Free energy of a spin-1 Heisenberg cluster of seven sites

Quantum spins a, b, c, d, e, f, g of size 1 have H = ΣJ S·S′ = a·d + a·e + b·c + b·d + b·e + c·f + d·f + d·g + e·f + e·g. With ħ and Boltzmann's constant 1, bound F = −T ln Z at T = 2.

Bounds are rounded outwards (lower ones down, upper ones up), and the gaps between them come from the printed numbers.

There are 3⁷ = 2187 states. With X = S(S + 1) = 2, the means mₙ of Hⁿ over them are m₁ = 0, m₂ = ΣJ²XX′/3 = (10×2²)/3 = 40/3 and, with no triangles, m₃ = −ΣJ³XX′/6 = −(10×2²)/6 = −20/3. Exact integer traces give the next ones as 5248/9, −25100/27, 1120696/27, −10530940/81.

Adding angular momenta, d·(a + b + f + g) ≥ −5, e·(a + b + f + g) ≥ −5 and c·(b + f) ≥ −3, so H ≥ −13. Parallel spins give the ceiling 10.

Z/2187 is the mean over the spectrum of φ(x) = exp(−(1/2)x), whose derivatives alternate in sign. A Gauss, Radau or Lobatto rule replaces the spectrum by a few weighted nodes with the same first K moments. It fixes none, one or both of those two ends as nodes, and the others are the roots of an orthogonal polynomial. By Hermite's remainder it overestimates Z if it has a node at −13, and otherwise underestimates it.
K = 2: Radau gives (40/547) φ(−13) + (507/547) φ(40/39) ≈ 48.64 + 0.56, so F ≥ −23.173.
   Radau gives (15/17) φ(−4/3) + (2/17) φ(10) ≈ 1.7186 + 0.0008, so F ≤ −16.464.
K = 3: Lobatto gives (220/6141) φ(−13) + 0.8921 φ(−2/7) + (179/2484) φ(10) ≈ 23.829 + 1.029 + 0.0005, so F ≥ −21.807.
   Gauss, from the roots of 6x² + 3x − 80, gives 0.46585 φ((−3 − √1929)/12) + 0.53415 φ((−3 + √1929)/12) ≈ 3.2908 + 0.0971, so F ≤ −17.820.
K = 4: Radau, from the roots of 13425x² − 28563x − 142820, gives 0.0144875 φ(−13) + 0.6181 φ(−2.367) + 0.3674 φ(4.495) ≈ 9.636 + 2.019 + 0.039, so F ≥ −20.299.
   Radau, from the roots of 825x² + 3126x − 7382, gives 0.2726 φ(−5.435) + 0.6934 φ(1.646) + 0.03401 φ(10) ≈ 4.128 + 0.304 + 0.0002, so F ≤ −18.358.
K = 5: Lobatto, from the roots of x² + 1.1648x − 9.6977, gives 0.008292 φ(−13) + 0.41569 φ(−3.7505) + 0.5521 φ(2.586) + 0.02394 φ(10) ≈ 5.515 + 2.711 + 0.152 + 0.0002, so F ≥ −19.632.
   Gauss, from the roots of x³ + 1.3661x² − 43.050x − 11.548, gives 0.12874 φ(−7.1563) + 0.68885 φ(−0.2664) + 0.18241 φ(6.057) ≈ 4.610 + 0.787 + 0.009, so F ≤ −18.755.
K = 6: Radau, from the roots of x³ − 2.61426x² − 34.5816x + 30.7965, gives 0.0049698 φ(−13) + 0.24380 φ(−5.1908) + 0.6383 φ(0.8535) + 0.11298 φ(6.952) ≈ 3.306 + 3.267 + 0.417 + 0.003, so F ≥ −19.271.
   Radau, from the roots of x³ + 6.359996x² − 24.12806x − 56.23292, gives 0.0668791 φ(−8.43076) + 0.55703 φ(−1.7471) + 0.3597 φ(3.818) + 0.01636 φ(10) ≈ 4.5290 + 1.3343 + 0.0533 + 0.0001, so F ≤ −18.936.

Twenty traces took 3 s. Gaps are relative to −T ln 2187 − F, which is 3.69 at the last row's midpoint, and some odd K are skipped.
K | F ≥ | F ≤ | gap
6 | −19.271 | −18.936 | 9.1%
7 | −19.136 | −19.020 | 3.1%
8 | −19.093 | −19.056 | 1.0%
9 | −19.0776 | −19.0675 | 0.27%
10 | −19.0743 | −19.0716 | 0.073%
12 | −19.07290 | −19.07276 | 0.0038%
14 | −19.0728245 | −19.0728196 | 0.00013%
15 | −19.07282197 | −19.07282115 | 2.2×10⁻⁵%
For the lower bound at K = 6, the bond-by-bond floor −20 gives −20.254, and the floor −12.73 from a certified diagonalization gives −19.249.

The susceptibility has χT = tr M²e^(−H/T)/Z, with M = ΣSᶻ. The same rules bound that trace, on the spectrum weighted by M², and it is divided by the opposite bound on Z. The mean of M² over all states is ΣX/3 = 14/3, that of M²H is (2/9)ΣJXX′ = 80/9, and higher powers of H give 248/3, 9832/27, 107096/27, 5478680/243. With K = 12:
T | F ≥ | F ≤ | χT ≥ | χT ≤
8 | −62.377 | −62.376 | 3.701 | 3.702
4 | −32.525 | −32.524 | 2.973 | 2.974
2 | −19.073 | −19.072 | 2.003 | 2.004
1 | −14.51 | −14.47 | 1.15 | 1.25
1/2 | −13.48 | −13.18 | 0.36 | 1.83